The order of the low levels of LiH₂³⁺ (isosceles triangle with apex angle 90°, R = 2.5 bohr)

Two electrons move in the continuum around fixed nuclei: H(1) and H(2) are each a distance R from Li, at an angle of 90°, where R = 2.5. In atomic units Ĥ = h₁ + h₂ + 1/r₁₂, with h = −∇²/2 − 1/r_H(1) − 3/r_Li − 1/r_H(2). Energies omit the nuclear repulsion, 2·3/2.5 + 1/3.536 ≈ 2.683. The point group is C2v, with H(1) at (0, 1.77, −1.06), Li at (0, 0, 0.71) and H(2) at (0, −1.77, −1.06). Levels are numbered 1¹A₁, 2¹A₁, … in each sector. How much of their order can be proved?

Bounds are rounded outwards (lower ones down, upper ones up). Gaps come from the printed numbers.

The states of h below −0.59 are counted by the eigenvalues above 1 of its Birman–Schwinger kernel. Expanding that in 1950 Sturmians, with a bound on the rest, shows that eigenvalue number 30 is at most 0.984, so there are only 29: 12×a₁ + 7×b₂ + 7×b₁ + 3×a₂. Gaussian orbitals |i⟩ approximate those, and 7×a₁ + 4×b₂ + 3×b₁ + a₂ more allow for correlation. Bounds on their residuals prove h ≥ Σ eᵢ|i⟩⟨i| − 0.59(1 − P), where P projects on all 44. These are the main ones used below, with their radius about the centre of charge, their mean inverse distance from each kind of centre (which shows where they sit) and their e:

orbital | √⟨r²⟩ | ⟨1/r_H(1)⟩ | ⟨1/r_Li⟩ | e
1a₁ | 0.903 | 0.40 | 3.01 | −5.314
2a₁ | 1.73 | 0.62 | 0.68 | −2.223
1b₂ | 1.90 | 0.60 | 0.64 | −2.080
1b₁ | 1.78 | 0.38 | 0.78 | −1.868
3a₁ | 2.2 | 0.33 | 0.79 | −1.745
2b₂ | 2.3 | 0.59 | 0.59 | −1.531
4a₁ | 2.5 | 0.58 | 0.60 | −1.405
5a₁ | 2.7 | 0.43 | 0.42 | −1.252
2b₁ | 2.8 | 0.38 | 0.44 | −1.181
1a₂ | 2.8 | 0.38 | 0.41 | −1.160

Without repulsion a configuration has its bare energy, the sum of its e. A state with an electron outside P is only known to lie above −5.314 − 0.59 = −5.904, a ceiling on every bound from these orbitals. Bazley's projection restores part of the repulsion: by Cauchy–Schwarz, 1/r₁₂ is at least the operator that is (Q r₁₂ Q)⁻¹ on a set Q of configurations and 0 elsewhere, so that replacement lowers every level. Here Q holds all 1936 products, and the true Ĥ in the same space gives upper bounds (20 s). Each gap is relative to the level's distance below the one-electron ion at −5.301.

level | leading configuration (uncertified) | its bare energy | lower | upper | gap
1¹A₁ | (1a₁)² 96% | −5.314 − 5.314 = −10.628 | −9.015 | −8.876 | 3.9%
1³A₁ | 1a₁ 2a₁ 95% | −5.314 − 2.223 = −7.537 | −7.008 | −6.988 | 1.2%
2¹A₁ | 1a₁ 2a₁ 90% | −5.314 − 2.223 = −7.537 | −6.963 | −6.933 | 1.8%
1³B₂ | 1a₁ 1b₂ 92% | −5.314 − 2.080 = −7.394 | −6.866 | −6.845 | 1.4%
1¹B₂ | 1a₁ 1b₂ 88% | −5.314 − 2.080 = −7.394 | −6.848 | −6.825 | 1.5%
1³B₁ | 1a₁ 1b₁ 92% | −5.314 − 1.868 = −7.182 | −6.553 | −6.533 | 1.6%
1¹B₁ | 1a₁ 1b₁ 86% | −5.314 − 1.868 = −7.182 | −6.512 | −6.487 | 2.1%
2³A₁ | 1a₁ 3a₁ 91% | −5.314 − 1.745 = −7.059 | −6.466 | −6.446 | 1.7%
3¹A₁ | 1a₁ 3a₁ 83% | −5.314 − 1.745 = −7.059 | −6.412 | −6.383 | 2.7%
2³B₂ | 1a₁ 2b₂ 86% | −5.314 − 1.531 = −6.845 | −6.322 | −6.294 | 2.8%
2¹B₂ | 1a₁ 2b₂ 78% | −5.314 − 1.531 = −6.845 | −6.288 | −6.253 | 3.7%
3³A₁ | 1a₁ 4a₁ 86% | −5.314 − 1.405 = −6.719 | −6.253 | −6.227 | 2.8%
4¹A₁ | 1a₁ 4a₁ 47% | −5.314 − 1.405 = −6.719 | −6.213 | −6.182 | 3.5%
4³A₁ | 1a₁ 5a₁ 85% | −5.314 − 1.252 = −6.566 | −6.186 | −6.166 | 2.3%
5¹A₁ | 1a₁ 5a₁ 44% | −5.314 − 1.252 = −6.566 | −6.174 | −6.145 | 3.4%
1³A₂ | 1a₁ 1a₂ 93% | −5.314 − 1.160 = −6.474 | −6.104 | −6.084 | 2.6%
1¹A₂ | 1a₁ 1a₂ 92% | −5.314 − 1.160 = −6.474 | −6.103 | −6.084 | 2.4%
2³B₁ | 1a₁ 2b₁ 86% | −5.314 − 1.181 = −6.495 | −6.103 | −6.081 | 2.8%
2¹B₁ | 1a₁ 2b₁ 80% | −5.314 − 1.181 = −6.495 | −6.091 | −6.066 | 3.3%

The same calculation puts every other level at −6.063 or above, so exactly 10·1 + 9·3 = 37 states lie lower, counting each level's spin and spatial degeneracy. The proved order is 1¹A₁ < 1³A₁ < 2¹A₁ < {1³B₂, 1¹B₂} < 1³B₁ < 1¹B₁ < 2³A₁ < 3¹A₁ < 2³B₂ < {2¹B₂, 3³A₁} < {4¹A₁, 4³A₁, 5¹A₁} < {1³A₂, 1¹A₂, 2³B₁, 2¹B₁}, with chains of overlapping enclosures in braces. Within braces, 4¹A₁ lies below 5¹A₁.

Separate Temple–Lehmann bounds with correlated Gaussians narrow 1¹A₁ to [−8.88543675, −8.88542832], 1³A₁ to [−6.9889423, −6.9888686], 2¹A₁ to [−6.93495, −6.93470] and 1³B₂ to [−6.8463641, −6.8462951].

Where one configuration makes up at least half of both a triplet and a singlet of the same symmetry, the best of these enclosures test Hund's rule. The means are those of the pure configuration in each spin:

configuration | levels | ⟨r₁₂⟩ | ⟨1/r₁₂⟩ | singlet − triplet | lower level
1a₁ 2a₁ | 1³A₁, 2¹A₁ | 2.03, 1.98 | 0.579, 0.673 | [0.0539186, 0.0542423] | triplet
1a₁ 1b₂ | 1³B₂, 1¹B₂ | 2.01, 1.95 | 0.596, 0.662 | [−0.0017049, 0.0213641] | undecided
1a₁ 1b₁ | 1³B₁, 1¹B₁ | 1.72, 1.62 | 0.701, 0.811 | [0.021, 0.066] | triplet
1a₁ 3a₁ | 2³A₁, 3¹A₁ | 1.84, 1.77 | 0.653, 0.780 | [0.034, 0.083] | triplet
1a₁ 2b₂ | 2³B₂, 2¹B₂ | 2.34, 2.29 | 0.544, 0.610 | [0.006, 0.069] | triplet
1a₁ 1a₂ | 1³A₂, 1¹A₂ | 2.81, 2.81 | 0.407, 0.410 | [−0.019, 0.020] | undecided
1a₁ 2b₁ | 2³B₁, 2¹B₁ | 2.86, 2.84 | 0.426, 0.448 | [−0.010, 0.037] | undecided